Random pinning in a harmonic chain of fused hexagons: the zero-point energy

Atoms of mass 1 on the infinite chain of fused hexagons (two legs ABAB…, with rungs between the A sites) have one displacement x each. An A site (1/2 of all) has 2 leg bonds and 1 rung bond, and a B site has 2 leg bonds. A bond costs ½K(x_i − x_j)², with K = 2 (leg) and 1 (rung), and each site has a tether 2x². Independently, with probability 1/2, each tether is removed.
Bound the quantum ground-state energy per atom, e, with ħ = 1.

Bounds and ranges, including those in percent, are rounded outwards (lower ends down, upper ends up). Gaps and other percentages come from the printed bounds.

Let ξ = 1 or 0 be the factor on a tether's stiffness, so that ξ_k = ⟨ξᵏ⟩ = 1/2 for every k ≥ 1. With D the force-constant matrix in mass-weighted coordinates, e = ½ tr √D per atom. This is 1.434354 to 1.434355 if every ξ = 1, and 0.978054 to 0.978094 if every ξ = 0. It is jointly concave in the ξ's and, as a trace norm, jointly convex in their square roots. By Jensen's inequality, the uniform crystal with ξ = 1/2 gives e ≤ 1.238, and that with ξ = 1/4 = ⟨√ξ⟩² gives e ≥ 1.122. Raising one ξ lowers D^(−1/2), and with it the slope of e in any other, so e is also concave in the probability. Two pure domains thus give e ≥ 1/2 × 1.434354 + 1/2 × 0.978054 ≥ 1.206.

At most μ₀ = 1 mode per atom can have ω > 0. The moments μ_k = tr Dᵏ per atom are sums over closed walks on the atoms. Staying has the weight (5 + 4ξ)/m on A and (4 + 4ξ)/m on B, and stepping along a bond −K/m. Using one tether j times brings a factor ξ_j:
μ₁ = 9/2 + 4ξ₁ = 13/2
μ₂ = 29 + 36ξ₁ + 16ξ₂ = 55
μ₃ = 210 + 348ξ₁ + 216ξ₂ + 64ξ₃ = 524
μ₄ = 1604 + 3360ξ₁ + 2512ξ₂ + 272ξ₁² + 1152ξ₃ + 256ξ₄ = 5312

Now 2e sums ω over the modes, and μ_k sums ω²ᵏ. By Hölder's inequality, e ≤ ½√(μ₀μ₁) ≤ 1.2748 and e ≥ ½√(μ₁³/μ₂) ≥ 1.1172. Polynomials that are nonnegative for ω ≥ 0 and have no odd power beyond ω, summed over the modes, do better:
(ω − 2)²(ω − 3)²(ω² + 10ω + 31) = ω⁶ − 32ω⁴ + 583ω² − 1500ω + 1116 ≥ 0, so 3000e ≤ 1116μ₀ + 583μ₁ − 32μ₂ + μ₃, or e ≤ 1.2232.
ω(ω − 2)²(ω − 3)²(31ω³ + 310ω² + 1111ω + 1500) = 31ω⁸ − 842ω⁶ + 8623ω⁴ − 50004ω² + 54000ω ≥ 0, so 108000e ≥ 50004μ₁ − 8623μ₂ + 842μ₃ − 31μ₄, or e ≥ 1.1786.

Such polynomials with n double roots need the moments up to μ_2n, and the best roots are Gauss nodes. The moments are exact, from an expansion in the fluctuations of ξ with the listed number of terms.
n | μ_2n/μ_(2n−1) | terms | e ≥ | e ≤ | gap/upper bound | seconds from n − 1 to n
2 | 10.1 | 27 | 1.1916 | 1.2216 | 2.5% | 0.001
3 | 10.8 | 70 | 1.2077 | 1.2164 | 0.72% | 0.001
4 | 11.2 | 165 | 1.2122 | 1.2154 | 0.26% | 0.002
5 | 11.4 | 374 | 1.21381 | 1.21504 | 0.10% | 0.003
6 | 11.6 | 822 | 1.21444 | 1.21495 | 0.042% | 0.003
8 | 11.8 | 3708 | 1.214802 | 1.214907 | 0.0086% | 0.01
10 | 11.9 | 15557 | 1.214875 | 1.214901 | 0.0021% | 0.05
12 | 12.1 | 62629 | 1.214892 | 1.214900 | 0.00066% | 0.4
In all, 1.214892 ≤ e ≤ 1.214900.

The random mixture lies 0.718% to 0.721% above two pure domains. At other probabilities, with n = 15:
probability | μ₁ | μ₂ | e ≥ | e ≤ | excess over domains
0.1 | 8.1 | 75.8 | 1.391272 | 1.391273 | 0.183% to 0.184%
0.25 | 7.5 | 68 | 1.325952 | 1.325953 | 0.428% to 0.430%
0.75 | 5.5 | 42 | 1.100160 | 1.100189 | 0.732% to 0.739%
0.9 | 4.9 | 34.2 | 1.028356 | 1.028564 | 0.45% to 0.48%